Is the ground state in a magnetic field rotationally symmetric?

(a) A particle in the plane has H = −∇² − BL + B²r²/4 + v, with L its angular momentum, B = 1 and v = 2r + 2/r². Let E(m) be its lowest energy with L = m. Without a field the ground state has m = 0. Prove or refute that it still has.
(b) As in (a), with v = 2r + 16/r².

Bounds are rounded outwards (lower ones down, upper ones up). Differences and percentages come from the rounded numbers as printed.

(a) For ψ = rᵐe^(imθ)f(r) with m ≥ 0, f is a radial function in 2m + 2 dimensions with V = v + B²r²/4 − mB, and E(−m) = E(m) + 2mB.

For m = 1, V = r²/4 + 2r − 1 + 2/r². Take f = φ = r³ e^(−3r), so that f′/φ = 3/r − 3. Averaging over the normalized φ², ⟨rⁿ⁺¹⟩/⟨rⁿ⟩ = (n + 10)/6, so ⟨1/r²⟩ = 1/2, ⟨1/r⟩ = 2/3, ⟨r⟩ = 5/3 and ⟨r²⟩ = 55/18. Then
  kinetic = ⟨9 − 18/r + 9/r²⟩ = 9 − 12 + 9/2 = 3/2
  potential = ⟨r²/4 + 2r − 1 + 2/r²⟩ = 55/72 + 10/3 − 1 + 1 = 295/72
and E(1) ≤ 3/2 + 295/72 = 403/72 < 5.598.

For m = 0, V = r²/4 + 2r + 2/r². For real W(r), integrating ‖ψ′ + Wψ‖² by parts gives H = A†A + U, with A = d/dr + W and U = V + div W − W², where div W = W′ + W/r (it is enough to treat ψ that vanish near r = 0). As A†A ≥ 0, E(0) ≥ inf U, and a number lies under U if the difference can be written with no negative term. With W = kr + b + a/r, U = (1/4 − k²)r² + (2 − 2bk)r − 2ak − b² + 2k + (b − 2ab)/r + (2 − a²)/r², and inf U is largest near a = −1.41, b = 0.674 and k = 0.500. For W = r/2 + 5/8 − 11/(8r),
  div W = 1 + 5/(8r) and W² = r²/4 + 5r/8 − 63/64 − 55/(32r) + 121/(64r²)
  U = 11r/8 + 127/64 + 75/(32r) + 7/(64r²)
  r²(U − 45/8) = 11r³/8 − 233r²/64 + 75r/32 + 7/64 = (11/8)r(r − 4/3)² + (5/192)(r − 29/15)² + 13/1080 ≥ 0
so E(0) ≥ 45/8 = 5.625.

So the claim is false. Uncertified, the levels for m = 0 to 3 are 5.9483, 5.5413, 5.8273 and 6.3089. The proved E(0) − E(1) ≥ 5.625 − 5.598 = 0.027 is 6.6% of the numerical difference.

(b) For m = 3, V = r²/4 + 2r − 3 + 16/r². The state f = r² e^(−a²r²/2) has ⟨rⁿ⁺²⟩/⟨rⁿ⟩ = (n + 12)/(2a²) and ⟨r⟩ = 693√π/(512a), and kinetic energy 14a²/5. So ⟨H⟩ = 14a²/5 + 3/(2a²) + 693√π/(256a) − 3 + 16a²/5, which has a minimum near a = 0.881, and a = 7/8 gives E(3) ≤ 343/160 + 96/49 + 99√π/32 − 3 + 49/20 < 9.037.

For m = 0, V = r²/4 + 2r + 16/r². With W = ar, U = (1/4 − a²)r² + 2r + 2a + 16/r², and inf U is largest near a = 0.203. For W = r/6,
  div W = 1/3 and W² = r²/36
  U = 2r²/9 + 2r + 1/3 + 16/r²
  r²(U − 109/12) = 2r⁴/9 + 2r³ − 35r²/4 + 16 = (r − 9/4)²(2r²/9 + 3r + 13/8) + 2(r − 63/32)² + 11/512 ≥ 0
so E(0) ≥ 109/12 > 9.083.

So the claim is false. Uncertified, the levels for m = 0 to 5 are 10.4347, 9.6343, 9.1954, 9.0316, 9.0541 and 9.1949. The proved E(0) − E(3) ≥ 9.083 − 9.037 = 0.046 is 3.3% of the numerical difference.